How low can the lattice energy of rigid-ion Sc₂Te₃ be, over all crystal structures?

Ions are modelled as classical hard spheres with central point charges: Sc³⁺ of radius 0.75 Å and Te²⁻ of radius 2.2 Å. Two ions that don't overlap have the energy Z_i Z_j/r, with r in Å, so the unit is e²/(4πε₀ Å), about 14.4 eV. The radii only define a model, which needn't reproduce a real compound. Bound E₀, the infimum of the Ewald energy per formula unit over all periodic arrangements with the composition Sc₂Te₃, at any density and with any cell.

Bounds are rounded outwards (lower ones down, upper ones up). Gaps and the bounds on M come from the printed energy bounds.

Onsager spreads each charge over its ion's surface. By Newton's theorem no pair energy changes, and the total with the self-energies Z²/(2R) is a nonnegative field energy. So E₀ ≥ −(18/0.75 + 12/2.2)/2 ≈ −(24 + 5.4545)/2 ≥ −14.73. Shells of like sign may overlap, since that only lowers their repulsion. So the cations' shells can grow by δ if the anions' shrink by δ. The best δ solves 18/(0.75 + δ)² = 12/(2.2 − δ)², and δ = 0.87 gives E₀ ≥ −(18/1.62 + 12/1.33)/2 ≈ −(11.1111 + 9.0226)/2 ≥ −10.07.

The contact distances are Sc–Sc 1.5, Sc–Te 2.95, Te–Te 4.4, and the radius ratio is 0.34. Each structure type (or its antitype) below has its free parameters tuned within a range and is shrunk until ions touch. Only the nearest shells are listed.
type | Te around Sc | touching, to 0.5% | volume (Å³) | E, at most
corundum (c/a = 2.83) | 3 at 2.95, 3 at 3.29 | Sc–Te, Te–Te | 181 | −8.018
La₂O₃ (c/a = 1.8) | 3 at 3.12, 1 at 3.84 | Te–Te | 230 | −7.412
The first is R-3c (hexagonal axes) with a = 7.629 and c/a = 2.826, Sc at (0, 0, 0.347), Te at (0.333, 0, 1/4).
The corundum type lies 2.052 above the better smearing bound. No shells overlap in it, so all of that is field energy.

More generally, replace each pair energy by a smooth h_ij(r) that is no larger beyond contact. If the matrix of Fourier transforms ĥ_ij(k) is positive semidefinite, the sum of h over all pairs and self-pairs is a sum of squares over k, so E₀ ≥ −[2h_ScSc(0) + 3h_TeTe(0)]/2. A semidefinite program takes h_ij as a Gaussian-smoothed pair energy plus a polynomial in r² times a Gaussian, and interval arithmetic verifies it. Its dual is the relaxed optimum, a set of neighbour shells (uncertified, and counted only above 0.02 neighbours) that no crystal need have. Gaps are relative to the best lattice energy found.
method | Te touching Sc | h_ScSc(0), h_TeTe(0) | lower bound | gap | seconds (per Gaussian width)
ionic radii | – | 12.000, 1.818 | −14.73 | 84% | –
shifted radii | – | 5.556, 3.008 | −10.07 | 26% | –
degree 3 | 6.3 | 4.0863, 3.0882 | −8.719 | 8.7% | 0.4
degree 7 | 5.46 | 4.031, 2.938 | −8.438 | 5.2% | 0.4
degree 15 | 5.39 | 4.054, 2.908 | −8.416 | 5.0% | 0.7
degree 23 | 5.39 | 4.054, 2.907 | −8.415 | 5.0% | 1.4
So −8.415 ≤ E₀ ≤ −8.018.

nearest shells | relaxed optimum | corundum type
Sc around Sc | 11.5 at 4.99, 2.66 at 6.05 | 1 at 4.18, 3 at 4.44
Te around Sc | 5.39 at 2.95, 15.1 at 5.60 | 3 at 2.95, 3 at 3.29
Te around Te | 12.8 at 4.40, 9.73 at 6.60 | 12 at 4.40–4.41, 6 at 6.23
Without the hard cores between like charges, the bound falls to −8.989, and the optimum has Te–Te pairs at 3.50.

Write E = −6M/2.95, so that M is an effective Madelung constant at the contact distance. The corundum type has M ≥ 3.942, and no arrangement of these ions has M > 4.138. Its unlike ions are held 2.9544 apart, and referred to that distance its unrounded energy gives the usual Madelung constant 3.9482.